Five electrons on a sphere around a monopole

Five electrons move on a continuous sphere of radius R = 1.5 bohr, pierced evenly by three flux quanta (all Landau levels, no Zeeman term). In units of R and ħ²/mR², and with kinetic momenta π, H = Σ½πᵢ² + ΣV over ten pairs, with V = 1.5/r along the chord r. E is the lowest level with S = 1/2, L = 1/2.

Bounds are rounded outwards (lower ones down, upper ones up). Gaps come from the printed numbers.

Shells l = 3/2, 5/2, 7/2, 9/2, … have energies 0.75, 3.25, 6.75, 11.25, … This symmetry first occurs in the configuration (3/2)⁵, and has 1, 4, 9, 2, 12, 16, 7, … multiplets at kinetic energies 3.75, 6.25, 8.75, 9.75, 11.25, 12.25, 13.75, … So r ≤ 2 gives E ≥ 3.75 + 10 × 0.75 = 11.25.

In Legendre polynomials 1/r = ΣPₖ and r = 4/3 − (4/5)P₁ − (4/21)P₂ − (4/45)P₃ − … By exchange symmetry and angular momentum J, that state and the first of some other symmetries have these numbers of pairs.
pair | J | ⟨1/r⟩ = ⟨P₀⟩ + ⟨P₁⟩ + … | ⟨r⟩ | S = 1/2, L = 1/2 | S = 3/2, L = 3/2 | S = 1/2, L = 3/2 | S = 1/2, L = 5/2
(3/2)², antisymmetric | 0 | 1 − 3/5 + 1/5 − 1/35 = 4/7 | 16/9 | 3/4 | 5/4 | 2 | 3/4
(3/2)², antisymmetric | 2 | 1 − 3/25 − 3/25 − 1/175 = 132/175 | 2288/1575 | 21/4 | 25/4 | 4 | 21/4
(3/2)², symmetric | 1 | 1 − 11/25 + 1/25 + 3/175 = 108/175 | 176/105 | 9/4 | 3/4 | 6/5 | 29/20
(3/2)², symmetric | 3 | 1 + 9/25 + 1/25 + 1/1225 = 1716/1225 | 2288/2205 | 7/4 | 7/4 | 14/5 | 51/20
For S = 1/2, L = 1/2, first order is 3.75 + 1.5 × (0.4286 + 3.9600 + 1.3886 + 2.4514), so E ≤ 16.093. Bazley's V ≥ Π(ΠV⁻¹Π)⁻¹Π, with Π projecting on this configuration, puts 1/⟨r⟩ for ⟨1/r⟩, giving 3.75 + 1.5 × (0.4219 + 3.6140 + 1.3423 + 1.6865) ≈ 14.347, but the untouched levels start at 6.25, so only that much is proved.

Projecting V + c on all products under a kinetic cut leaves the others above cut − 10c. For example 1/(V + 0.1) ≈ 0.809 − 0.455P₁ − 0.125P₂ − 0.0590P₃ − … Against Rayleigh–Ritz there, relative to the Coulomb shift 11.7:
cut | multiplets | c | lower | upper | gap | time
8.75 | 5 | 0 | 8.750 | 15.777 | 60% | 80 ms
11.25 | 16 | 0 | 11.250 | 15.582 | 37% | 0.23 s
14.75 | 52 | 0 | 14.750 | 15.516 | 6.5% | 0.79 s
17.25 | 107 | 0.1 | 15.279 | 15.487 | 1.8% | 8.4 s (with set-up for all rows)
At the last cut c = 0 would give 15.274. Altogether 15.279 ≤ E ≤ 15.487. In the trial state's main configurations, the projected (and trial) state has weight 0.935 (0.898) in (3/2)⁵, 0.041 (0.064) in (3/2)⁴(5/2), 0.020 (0.029) in (3/2)³(5/2)², 0.003 (0.005) in (3/2)³(5/2)(7/2) and under 0.001 (0.001) in (3/2)²(5/2)³, and its pairs average P₁ ≈ −0.164 (−0.166), P₂ ≈ −0.064 (−0.072) and P₃ ≈ −0.006 (−0.009).

The same method encloses those other symmetries' lowest levels.
symmetry | first in | first order | lowest level | against E
S = 3/2, L = 3/2 | (3/2)⁵ | 3.75 + 1.5 × (0.7143 + 4.7143 + 0.4629 + 2.4514) ≈ 16.264 | [15.40, 15.66] | order undecided
S = 1/2, L = 3/2 | (3/2)⁵ | 3.75 + 1.5 × (1.1429 + 3.0171 + 0.7406 + 3.9223) ≈ 16.984 | [14.75, 16.18] | order undecided
S = 1/2, L = 5/2 | (3/2)⁵ | 3.75 + 1.5 × (0.4286 + 3.9600 + 0.8949 + 3.5721) ≈ 17.033 | [14.75, 16.19] | order undecided